Lower bounds from spin-reflection positivity for an 11-site piece of the triangular lattice in the attractive Hubbard model

The sites, with one orbital each, lie on a triangular grid:

 1   2   3   4   5
   6   7   8   9  10
        11

The 19 nearest-neighbour bonds are 1–2–3–4–5, 6–7–8–9–10, 1–6, 2–6, 2–7, 3–7, 3–8, 4–8, 4–9, 5–9, 5–10, 7–11 and 8–11. The Hamiltonian is H = −t Σ hᵢⱼ + U Σ nᵢ↑nᵢ↓, where hᵢⱼ = Σσ (c†ᵢσ cⱼσ + h.c.) hops along a bond. Here t = −1 and U = −4, so energies are in units of |t|.

E(N) is the lowest energy of this finite lattice model with N electrons. We certify E(4) and its even neighbours.

Bounds are rounded outwards (lower ones down, upper ones up), unless marked ≈. Differences and percentages come from the printed numbers, and errors marked < are rounded up.

Every multiplet of 4 electrons has a state with two of each spin. Its amplitudes form a 55×55 matrix W, indexed by the up and down occupations a and b. H acts as L(W) = TW + WT + D∘W, where T is the one-body operator for two spinless fermions, ∘ multiplies entries and D(a, b) = −4a·b. So D is minus a Gram matrix.

Replacing a Hermitian W by |W| can't raise that term and changes no other, so some lowest state has W₀ ⪰ 0 (Lieb). If W ≻ 0 and L(W) ⪰ eW, then E(4) tr(W₀W) = tr(W₀L(W)) ≥ e tr(W₀W). This matrix form of Barta's bound needs only 55×55 factorizations for 3,025 amplitudes. The one-electron levels are −2.074, −2, −1.648, −1.294, −0.770, −0.654, −0.106, 0.551, 1.510, 2.663 and 3.821. W = 1 has L(W) = 2T − 8, so the lowest two give e ≈ 2×(−4.074) − 8 = −16.148. The best determinant found gives −11.43397 and a converged Lanczos vector −12.14326. Errors below are measured from the latter, as shares of the correlation energy between the two, 0.70929.

The matrix exp(−βT) is a number-projected BCS state, and multiplying its entries by exp(−gD), a Gutzwiller factor, keeps it positive. With tr W² = 1 and δ = 10⁻⁷ added to the diagonal, the largest e and the Rayleigh quotient bracket E(4) (a dash is below −100):

β | g = 0 | g = 0.05 | g = 0.1 | g = 0.2 | g = 0.3
0.3 | [−13.3, −11.47] | [−13.6, −11.26] | [−13.9, −10.9] | [−14.5, −10.2] | [−15.0, −9.6]
0.5 | [−48, −11.65] | [−14.0, −11.72] | [−13.12, −11.58] | [−13.8, −10.9] | [−14.4, −10.2]
0.7 | [–, −11.55] | [−21.7, −11.81] | [−12.71, −11.82] | [−13.4, −11.33] | [−14.0, −10.5]
1.5 | [–, −11.0] | [−34, −11.56] | [−18.2, −11.85] | [−13.4, −11.78] | [−13.3, −11.15]
3 | [–, −10.5] | [−42, −11.1] | [−24, −11.53] | [−16.4, −11.76] | [−15.1, −11.33]
10 | [–, −10.1] | [−53, −10.6] | [−34, −11.1] | [−25, −11.49] | [−23, −11.27]

The best lower bound here, at β = 0.7 and g = 0.1, errs by 80%, and the best upper bound, at β = 1.5 and g = 0.1, by 41%. The latter state's own lower bound is worse than that of W = 1. Lanczos vectors grown from W = 1 needn't be positive, so δ is tuned for their lower bounds.

steps | least eigenvalue of W | δ | E(4) ≥ | error | E(4) ≤ | error
4 | −0.007 | 0.03 | −12.96 | 115% | −11.716 | 60%
8 | −0.002 | 0.03 | −13.06 | 129% | −12.080 | 8.9%
12 | 0.003 | 0.01 | −12.76 | 87% | −12.1364 | 0.97%
16 | 0.003 | 0.003 | −12.30 | 22% | −12.14253 | 0.10%
24 | 0.003 | 3×10⁻⁴ | −12.162 | 2.6% | −12.14324 | 0.0028%
32 | 0.003 | 3×10⁻⁵ | −12.1460 | 0.39% | −12.14326 | <0.002%

After 88 Lanczos steps, W's eigenvalues begin 0.718, 0.361, 0.320, 0.242 and 0.192. With δ = 10⁻⁷ it proves −12.14327 ≤ E(4) ≤ −12.14326, in 0.06 s. Other sectors go the same way.

N | size of W | free electrons | E(N) ≥ | E(N) ≤ | E(N) − E(N − 2)
2 | 11 | −4.148 | −6.1483 | −6.1482 | –
4 | 55 | −8.148 | −12.1433 | −12.1432 | [−5.9951, −5.9949]
6 | 165 | −11.444 | −17.8491 | −17.8490 | [−5.7059, −5.7057]
8 | 330 | −14.032 | −23.2634 | −23.2633 | [−5.4144, −5.4142]

So at N = 4 the next pair costs 0.2890 to 0.2894 more than the last, against 0.704 for free electrons.